Casimir inequalities for a spin-½ Heisenberg strip with four sites, one triangle and one pentagon per cell

Each cell n ∈ ℤ has spins aₙ, bₙ, cₙ and dₙ of length ½ (ħ = 1), and

H = Σₙ [aₙ·bₙ + aₙ·cₙ + cₙ·bₙ₊₁ + bₙ·dₙ + dₙ·aₙ₊₁ + bₙ·aₙ₊₁].

Bound the ground-state energy per cell, e, in exact rationals by adding angular momenta.

Bounds and percentage ranges are rounded outwards (lower ends down, upper ends up), but a fraction's decimal after ≈ is rounded to the nearest. The gap and percentages come from the printed bounds.

Averaged over n, let x = ⟨aₙ·bₙ⟩, y = ⟨aₙ·cₙ + cₙ·bₙ₊₁⟩/2, z = ⟨bₙ·dₙ + dₙ·aₙ₊₁⟩/2 and u = ⟨bₙ·aₙ₊₁⟩, so that e = x + 2y + 2z + u. A block here is two groups of spins, with one coupling inside each and one between them. The pairs in a group of total length A add up to [A(A + 1) − Σs(s + 1)]/2, and groups of lengths A ≥ B have a scalar product in [−B(A + 1), AB]. A block's lowest level, averaged over its images under the lattice's symmetries, is a linear inequality on the means, and a linear program combines these.

Single bonds give x ≥ −3/4, y ≥ −3/4, z ≥ −3/4 and u ≥ −3/4, so e ≥ −3/4 − 3/2 − 3/2 − 3/4 = −9/2 = −4.5.

Blocks of three spins:
- a₁·(b₁ + c₁) ≥ −½×(1 + 1), so x + y ≥ −1 (the last optimum had −3/2).
- c₁·(a₁ + b₂) ≥ −½×(1 + 1), so y ≥ −1/2 (was −3/4).
- (b₁ + d₁ + a₂)² ≥ 3/4 (spin ½ or more) puts its three pairs' sum at or above (3/4 − 3×3/4)/2, so 2z + u ≥ −3/4 (was −9/4).
Then e = (x + y) + y + (2z + u) ≥ −1 − 1/2 − 3/4 = −9/4 = −2.25. An optimal point is x = −1/2, y = −1/2, z = −1/2, u = 1/4. Such blocks of four, five or six gain nothing in x, y, z and u alone.

Bring in the uncoupled p = ⟨bₙ·cₙ + cₙ·aₙ₊₁⟩/2, which must cancel in the end:
- a₂·(d₁ + b₂ + c₂) ≥ −½×(3/2 + 1), so x + y + z ≥ −5/4 (was −3/2).
- (a₁ + b₁ + c₁)² ≥ 3/4 (spin ½ or more) puts its three pairs' sum at or above (3/4 − 3×3/4)/2, so x + y + p ≥ −3/4.
- With b₁ + a₂ of length 0 or 1, −2 c₁·(b₁ + a₂) + b₁·a₂ is at least 0 − 3/4 = −3/4 or −1 + 1/4 = −3/4, so u − 4p ≥ −3/4.
Then e = (1/3)(x + y + z) + (2/3)(x + y + p) + y + (5/6)(2z + u) + (1/6)(u − 4p) ≥ −5/12 − 1/2 − 1/2 − 5/8 − 1/8 = −13/6 ≈ −2.1667. An optimal point is x = −5/12, y = −1/2, z = −1/3, u = −1/12, p = 1/6.

All two-group blocks of up to six among seven consecutive spins (ordered a₁, b₁, c₁, d₁, a₂, …), with 16 unknowns, give e ≥ −41/20 = −2.05 from 10 inequalities, a separate certificate that is not printed. The uncoupled p was picked with hindsight, by trying subsets of the means in this program's certificate.

From above, take products of blocks in which two groups at full length are coupled to their least total spin. The projection theorem gives the moments, and a bond between blocks has their product. Periods of 1 and 2 cells were searched.
- Single spins, repeated every two cells: point a₁, d₁, b₂, c₂ up and b₁, c₁, a₂, d₂ down. Then x = −1/4, y = −1/4, z = −1/4 and u = 1/4, so e ≤ −1.
- Pairs, repeated every cell: couple c₁ with b₂ to a singlet, so that ⟨c₁·b₂⟩ = −3/4; likewise d₁ with a₂. Then x = 0, y = (0 − 3/4)/2 = −3/8, z = (−3/4 + 0)/2 = −3/8 and u = 0, so e ≤ −3/2 = −1.5.
- Up to five spins: nothing lower was found.

Numerically, locally translation-invariant density matrices on 11 spins certify e ≥ −1.844 (0.7 s for the best cluster tried), and a matrix-product state of bond dimension 32 certifies e ≤ −1.824 (1 s). The gap between the rational bounds −41/20 (from all two-group blocks) and −3/2 is 0.550, about 30% of |e| ≈ 1.824. By the numerical bounds, the rational lower bound's own error is 37 to 42% of that gap.

The matrix-product state has x = −0.335, y = −0.421, z = −0.360, u = 0.073 and p = 0.162 (uncertified). Its excess over −13/6 is the sum of each inequality's slack times its multiplier:

inequality | slack | multiplier | product
x + y + z ≥ −5/4 | 0.134 | 1/3 | 0.045
x + y + p ≥ −3/4 | 0.156 | 2/3 | 0.104
y ≥ −1/2 | 0.079 | 1 | 0.079
2z + u ≥ −3/4 | 0.103 | 5/6 | 0.086
u − 4p ≥ −3/4 | 0.175 | 1/6 | 0.029

These products, from the rounded means, add up to 0.343.

With coupling J on the u bonds, e = x + 2y + 2z + Ju. Keep to coupled pairs. Other blocks then matter too:
- d₁·(b₁ + a₂) ≥ −½×(1 + 1), so z ≥ −1/2.
- a₂·(b₁ + b₂ + c₂) ≥ −½×(3/2 + 1), so x + y + u ≥ −5/4.
- a₂·(b₁ + c₂) ≥ −½×(1 + 1), so y + u ≥ −1.

J | optimal x, y, z, u | e ≥
0 to 1/2 | −1/4, −1/2, −1/2, 1/4 | −9/4 + (1/4)J
1/2 to 2 | −1/2, −1/2, −1/4, −1/4 | −2 − (1/4)J
2 to 3 | −1/4, −1/2, −1/8, −1/2 | −3/2 − (1/2)J
3 to 4 | −1/4, −1/4, 0, −3/4 | −3/4 − (3/4)J